Intermediate Hamiltonians for a potential that changes its power

In the continuum in three dimensions, H = −∇² + V(r) (ħ = 1, mass ½), with V(r) = 30√(1 + r⁴). Bound the lowest level E with ℓ = 0 and with ℓ = 1, by splitting off a solvable harmonic Hamiltonian H₀ and projecting the rest on N functions. Errors, in brackets, are relative to the kinetic energy.

Bounds are rounded outwards (lower ones down, upper ones up). Errors come from the printed numbers; those marked "under" are worst cases, rounded up.

Write H = H₀ + W with W > 0. By Cauchy–Schwarz, W ≥ Σ|i⟩(B⁻¹)ᵢⱼ⟨j| for any N functions, where Bᵢⱼ = ⟨i|1/W|j⟩. Bazley takes H₀'s lowest eigenstates, so the levels are bounded below by those of an N×N matrix, but capped at the first level of H₀ that is left out. Ritz's upper bound uses ⟨i|W|j⟩ in place of B⁻¹. Integrals and eigenvalues are enclosed in interval arithmetic, and errors are measured from the middle of a validated node count's interval. The tables give that matrix's lowest eigenvalue, the cap, and the resulting bounds.

For ℓ = 0, 38.94856999 < E < 38.94857000, with a kinetic energy near 5.74, and the next level is between 56.17862 and 56.17863, with a kinetic energy near 16.2. The base potential 4.5 + 29.16r² leaves W = −4.5 − 29.16r² + 30√(1 + r⁴). H₀'s levels begin 20.7, 42.3 and 63.9, and its first two reduced radial functions are r e^(−27r²/10) and (1 − 18r²/5)r e^(−27r²/10). In the first, ⟨1/W⟩ ≈ 0.0555093, whose inverse 18.0150 replaces ⟨W⟩ ≈ 19.1489. For N = 2, with normalized functions, B ≈ [[0.055509304, −0.016415878], [−0.016415878, 0.087117453]] and B⁻¹ ≈ [[19.078145, 3.5949686], [3.5949686, 12.156170]].
N | matrix's lowest | cap | lower | Ritz | lower, next level
1 | 38.715 | 42.3 | 38.71 (4.2%) | 39.85 (16%) | 42.3 (86%)
2 | 38.94495 | 63.9 | 38.9449 (0.064%) | 38.9504 (0.032%) | 55.28 (5.5%)
3 | 38.94694 | 85.5 | 38.9469 (0.029%) | 38.94893 (0.0063%) | 56.168 (0.066%)
4 | 38.948333 | 107.1 | 38.94833 (0.0042%) | 38.948600 (0.00052%) | 56.1774 (0.0076%)
6 | 38.94856846 | 150.3 | 38.9485684 (0.000028%) | 38.948570058 (1.1×10⁻⁶%) | 56.17847 (0.00096%)

Lowering the base to 29.16r² − 28 makes W more nearly constant, but lowers the caps. In its lowest state, ⟨1/W⟩ ≈ 0.01949097, whose inverse 51.3058 replaces ⟨W⟩ ≈ 51.6489. For N = 2, with normalized functions, B ≈ [[0.01949096835, −0.001636669708], [−0.001636669708, 0.02178885797]] and B⁻¹ ≈ [[51.6314774, 3.87829758], [3.87829758, 46.1863349]].
N | matrix's lowest | cap | lower | Ritz | lower, next level
1 | 39.506 | 9.8 | 9.8 (508%) | 39.85 (16%) | 9.8 (286%)
2 | 38.9486580 | 31.4 | 31.40 (132%) | 38.9504 (0.032%) | 31.4 (153%)
3 | 38.948443 | 53 | 38.94844 (0.0023%) | 38.94893 (0.0063%) | 53.0 (20%)
4 | 38.9485445 | 74.6 | 38.948544 (0.00045%) | 38.948600 (0.00052%) | 56.17848 (0.00090%)
6 | 38.948569850 | 117.8 | 38.94856985 (2.5×10⁻⁶%) | 38.948570059 (1.1×10⁻⁶%) | 56.178608 (under 0.0002%)
The cap sets the lower bound on E at N = 1 and 2.
The lowered base gives the better lower bound on E at N = 3, 4 and 6.

For ℓ = 1, 46.5097769 < E < 46.5097770, with a kinetic energy near 10.5, and the next level is between 65.27872 and 65.27874, with a kinetic energy near 21.5. With the base 4.5 + 29.16r², H₀'s levels begin 31.5, 53.1 and 74.7, and its first two reduced radial functions are r²e^(−27r²/10) and (1 − 54r²/25)r²e^(−27r²/10). In the first, ⟨1/W⟩ ≈ 0.0689128, whose inverse 14.5111 replaces ⟨W⟩ ≈ 15.9021. For N = 2, with normalized functions, B ≈ [[0.068912812, −0.024229310], [−0.024229310, 0.10570114]] and B⁻¹ ≈ [[15.78311, 3.617879], [3.617879, 10.28994]].
N | matrix's lowest | cap | lower | Ritz | lower, next level
1 | 46.011 | 53.1 | 46.01 (4.8%) | 47.41 (8.6%) | 53.1 (57%)
2 | 46.50779 | 74.7 | 46.5077 (0.020%) | 46.51006 (0.0027%) | 64.1 (5.5%)
3 | 46.508786 | 96.3 | 46.50878 (0.0095%) | 46.51000 (0.0021%) | 65.246 (0.15%)
4 | 46.509471 | 117.9 | 46.50947 (0.0029%) | 46.509817 (0.00038%) | 65.27827 (0.0021%)
6 | 46.509769096 | 161.1 | 46.5097690 (0.000076%) | 46.50977738 (4.1×10⁻⁶%) | 65.27854 (0.00088%)

Lowering the base to 29.16r² − 28 makes W more nearly constant, but lowers the caps. In its lowest state, ⟨1/W⟩ ≈ 0.0208273, whose inverse 48.0139 replaces ⟨W⟩ ≈ 48.4021. For N = 2, with normalized functions, B ≈ [[0.02082730357, −0.001875899302], [−0.001875899302, 0.02267517452]] and B⁻¹ ≈ [[48.37435115, 4.001971913], [4.001971913, 44.43217385]].
N | matrix's lowest | cap | lower | Ritz | lower, next level
1 | 47.014 | 20.6 | 20.6 (247%) | 47.41 (8.6%) | 20.6 (208%)
2 | 46.5096845 | 42.2 | 42.2 (41%) | 46.51006 (0.0027%) | 42.2 (107%)
3 | 46.509674 | 63.8 | 46.50967 (0.0010%) | 46.51000 (0.0021%) | 63.8 (6.9%)
4 | 46.5097397 | 85.4 | 46.509739 (0.00036%) | 46.509817 (0.00038%) | 65.278655 (0.00035%)
6 | 46.509776013 | 128.6 | 46.50977601 (9.0×10⁻⁶%) | 46.50977738 (4.1×10⁻⁶%) | 65.278703 (under 0.0002%)
The cap sets the lower bound on E at N = 1 and 2.
The lowered base gives the better lower bound on E at N = 3, 4 and 6.